A ring of 17 squares around 1/2 of a flux quantum

· · A · · ·
B C D E F ·
· G ○ ○ H I
· J K ○ L ·
M N O P Q ·

A flux f = 1/2 threads the hole ○, and the lettered unit squares are field-free, with Neumann walls. Bound the lowest eigenvalue λ₁ of the continuum magnetic Laplacian.

Bounds, including those on the difference between two levels, are rounded outwards (lower ones down, upper ones up). Gaps and that difference come from the printed bounds.

For an upper bound, let ψ have constant modulus, and let its phase change only across the strips from the hole to the outside: E, G, L and P of length 1; AD, HI, JK and KO of length 2. They cross at right angles in K, and add like resistors, to Σ1/length = 6, so λ₁ ≤ π²/(17×6) ≤ 0.0968.

From below, split ψ into its means on the squares and a remainder, which costs at least π². That gives 1/λ₁ ≤ 1/a + 1/π², where a is the lowest level of the squares' graph Laplacian, with the phase π on OP. Less 0.0449, that matrix has these Gaussian pivots:

square | neighbours | diagonal | pivot
A | D | 0.9551 | 0.955
B | C | 0.9551 | 0.955
C | B D G | 2.9551 | 1.908
D | A C E | 2.9551 | 1.384
E | D F | 1.9551 | 1.233
F | E H | 1.9551 | 1.144
G | C J | 1.9551 | 1.034
H | F I L | 2.9551 | 2.011
I | H | 0.9551 | 0.458
J | G K N | 2.9551 | 1.918
K | J O | 1.9551 | 1.434
L | H Q | 1.9551 | 0.866
M | N | 0.9551 | 0.955
N | J M O | 2.9551 | 1.155
O | K N P | 2.9551 | 0.584
P | O Q | 1.9551 | 0.243
Q | L P | 1.9551 | 0.0035

All 17 are positive, so a > 0.0449 and λ₁ ≥ 0.0446. On Crouzeix–Raviart triangles of diameter h:

h | edges | Liu's bound | linear Ritz | gap/Ritz | time
1 | 118 | 0.0489 | 0.0626 | 22% | 20 ms
1/2 | 440 | 0.0523 | 0.0579 | 9.7% | 30 ms
1/4 | 1696 | 0.0539 | 0.0561 | 3.9% | 70 ms
1/8 | 6656 | 0.05454 | 0.05541 | 1.6% | 0.2 s

Given Liu's bound on a higher level, Lehmann–Goerisch with quartic elements encloses two.

f | graph bound | given | λ₁ | λ₂ | strips' bound
1/12 | 0.00145 | λ₃ ≥ 0.275 | 0.001812 to 0.001813 | 0.1979 to 0.1980 | π²/3672 ≤ 0.00269
1/6 | 0.00582 | λ₃ ≥ 0.304 | 0.007227 to 0.007228 | 0.1696 to 0.1697 | π²/918 ≤ 0.0108
1/4 | 0.0129 | λ₃ ≥ 0.332 | 0.01616 to 0.01617 | 0.1408 to 0.1409 | π²/408 ≤ 0.0242
1/3 | 0.0228 | λ₃ ≥ 0.356 | 0.02843 to 0.02844 | 0.1138 to 0.1139 | 2π²/459 ≤ 0.0431
5/12 | 0.0349 | λ₃ ≥ 0.372 | 0.04341 to 0.04342 | 0.08977 to 0.08979 | 25π²/3672 ≤ 0.0672
1/2 | 0.0446 | λ₃ ≥ 0.378 | 0.05496 to 0.05497 | 0.07517 to 0.07518 | π²/102 ≤ 0.0968

At f = 1/2 they avoid crossing by 0.0202 to 0.0203, and the lower quartic state has these probabilities, in percent and uncertified:

   ·    ·  6.1    ·    ·    ·
 9.5  8.4  5.8  2.7  0.8    ·
   ·  9.4    ○    ○  0.1 <0.1
   · 10.0  9.3    ○  0.7    ·
11.3 10.3  8.3  4.9  2.4    ·